A particle in a wavy disc with the harmonics 1, 2 and 6

A hard wall follows (1.25ρ cos t, ρ sin t), with ρ = 1 + 0.2 cos t − 0.15 cos 2t + 0.05 cos 6t. Bound the lowest eigenvalue λ of the continuum −∇² inside.

Bounds, including those on the sums u and v, are rounded outwards (lower ones down, upper ones up). Percentages come from the printed bounds.

The area is 1.290625π, so Faber–Krahn gives λ ≥ 4.480. In polar coordinates, these two sums solve −∇²ψ = k²ψ exactly, for k = 2.09 and 2.19:

u = J₀(2.09r) + 0.46 J₁(2.09r) cos θ − 0.05 J₂(2.09r) cos 2θ + 0.17 J₃(2.09r) cos 3θ − 0.83 J₄(2.09r) cos 4θ + 0.82 J₅(2.09r) cos 5θ + 9.2 J₆(2.09r) cos 6θ
v = J₀(2.19r) + 0.55 J₁(2.19r) cos θ − 0.16 J₂(2.19r) cos 2θ + 0.33 J₃(2.19r) cos 3θ − 0.89 J₄(2.19r) cos 4θ + 1.3 J₅(2.19r) cos 5θ + 5.9 J₆(2.19r) cos 6θ

Along the part of the wall that symmetry doesn't repeat, with each term rounded to three decimals and left out if that gives zero:

t | r, θ | u on the wall | v on the wall
0° | 1.375, 0.0° | −0.214 + 0.177 − 0.024 + 0.049 − 0.096 + 0.029 + 0.083 = 0.004 | −0.264 + 0.184 − 0.078 + 0.103 − 0.119 + 0.057 + 0.069 = −0.048
15° | 1.313, 12.1° | −0.162 + 0.192 − 0.022 + 0.036 − 0.055 + 0.012 + 0.019 = 0.020 | −0.215 + 0.207 − 0.070 + 0.076 − 0.069 + 0.023 + 0.016 = −0.032
30° | 1.250, 24.8° | −0.103 + 0.195 − 0.015 + 0.011 + 0.011 − 0.011 − 0.042 = 0.046 | −0.159 + 0.215 − 0.049 + 0.023 + 0.014 − 0.021 − 0.035 = −0.012
45° | 1.292, 38.7° | −0.143 + 0.159 − 0.005 − 0.019 + 0.071 − 0.022 − 0.037 = 0.004 | −0.197 + 0.172 − 0.017 − 0.040 + 0.089 − 0.042 − 0.030 = −0.065
60° | 1.308, 54.2° | −0.157 + 0.116 + 0.007 − 0.042 + 0.066 + 0.052 = 0.042 | −0.211 + 0.125 + 0.024 − 0.090 + 0.082 + 0.001 + 0.043 = −0.026
75° | 1.204, 71.5° | −0.056 + 0.072 + 0.018 − 0.031 − 0.017 + 0.016 + 0.014 = 0.016 | −0.114 + 0.080 + 0.059 − 0.066 − 0.021 + 0.032 + 0.012 = −0.018
90° | 1.100, 90.0° | 0.056 + 0.021 − 0.046 − 0.024 = 0.007 | −0.002 + 0.069 − 0.058 − 0.020 = −0.011
105° | 1.098, 108.5° | 0.058 − 0.079 + 0.016 + 0.025 − 0.013 − 0.011 + 0.009 = 0.005 | −0.091 + 0.055 + 0.054 − 0.016 − 0.021 + 0.007 = −0.012
120° | 1.095, 125.8° | 0.062 − 0.146 + 0.006 + 0.029 + 0.036 + 0.019 = 0.006 | 0.004 − 0.168 + 0.022 + 0.062 + 0.046 + 0.016 = −0.018
135° | 0.972, 141.3° | 0.206 − 0.206 − 0.004 + 0.010 + 0.027 + 0.006 − 0.007 = 0.032 | 0.151 − 0.243 − 0.013 + 0.022 + 0.034 + 0.012 − 0.006 = −0.043
150° | 0.837, 155.2° | 0.370 − 0.242 − 0.010 − 0.004 + 0.003 + 0.002 − 0.004 = 0.115 | 0.321 − 0.291 − 0.033 − 0.009 + 0.004 + 0.003 − 0.004 = −0.009
165° | 0.836, 167.9° | 0.371 − 0.261 − 0.013 − 0.013 − 0.011 − 0.002 + 0.002 = 0.073 | 0.322 − 0.313 − 0.046 − 0.027 − 0.015 − 0.003 + 0.001 = −0.081
180° | 0.875, 180.0° | 0.323 − 0.268 − 0.016 − 0.017 − 0.020 − 0.004 + 0.007 = 0.005 | 0.272 − 0.319 − 0.053 − 0.038 − 0.026 − 0.007 + 0.006 = −0.165

A fine grid with a bound on the second derivative proves u ≥ 0.0037 and v ≤ −0.0078 on the whole wall. As v(0) = 1, a nodal domain of v lies inside, so λ ≤ 2.19² = 4.7961. If u were negative somewhere inside, that nodal domain would have the level 2.09², and so by Faber–Krahn an area of at least 1.323π. The area 1.290625π is too small. So u is positive, and by Barta λ ≥ 2.09² = 4.3681, which falls short of the first bound. Linear programs for the coefficients, which must leave a margin for the gaps in the grid, give:

highest order | lower | upper | gap/upper | time
0 | 3.05 | 8.61 | 65% | 0.1 s
1 | 3.96 | 5.16 | 23% | 0.2 s
2 | 3.96 | 5.03 | 21% | 0.3 s
4 | 4.14 | 4.95 | 16% | 0.4 s
7 | 4.40 | 4.72 | 6.8% | 0.6 s
11 | 4.49 | 4.66 | 3.6% | 0.9 s
17 | 4.546 | 4.618 | 1.6% | 1.5 s

The best lower bound, 4.546, beats Faber–Krahn by 1.5%.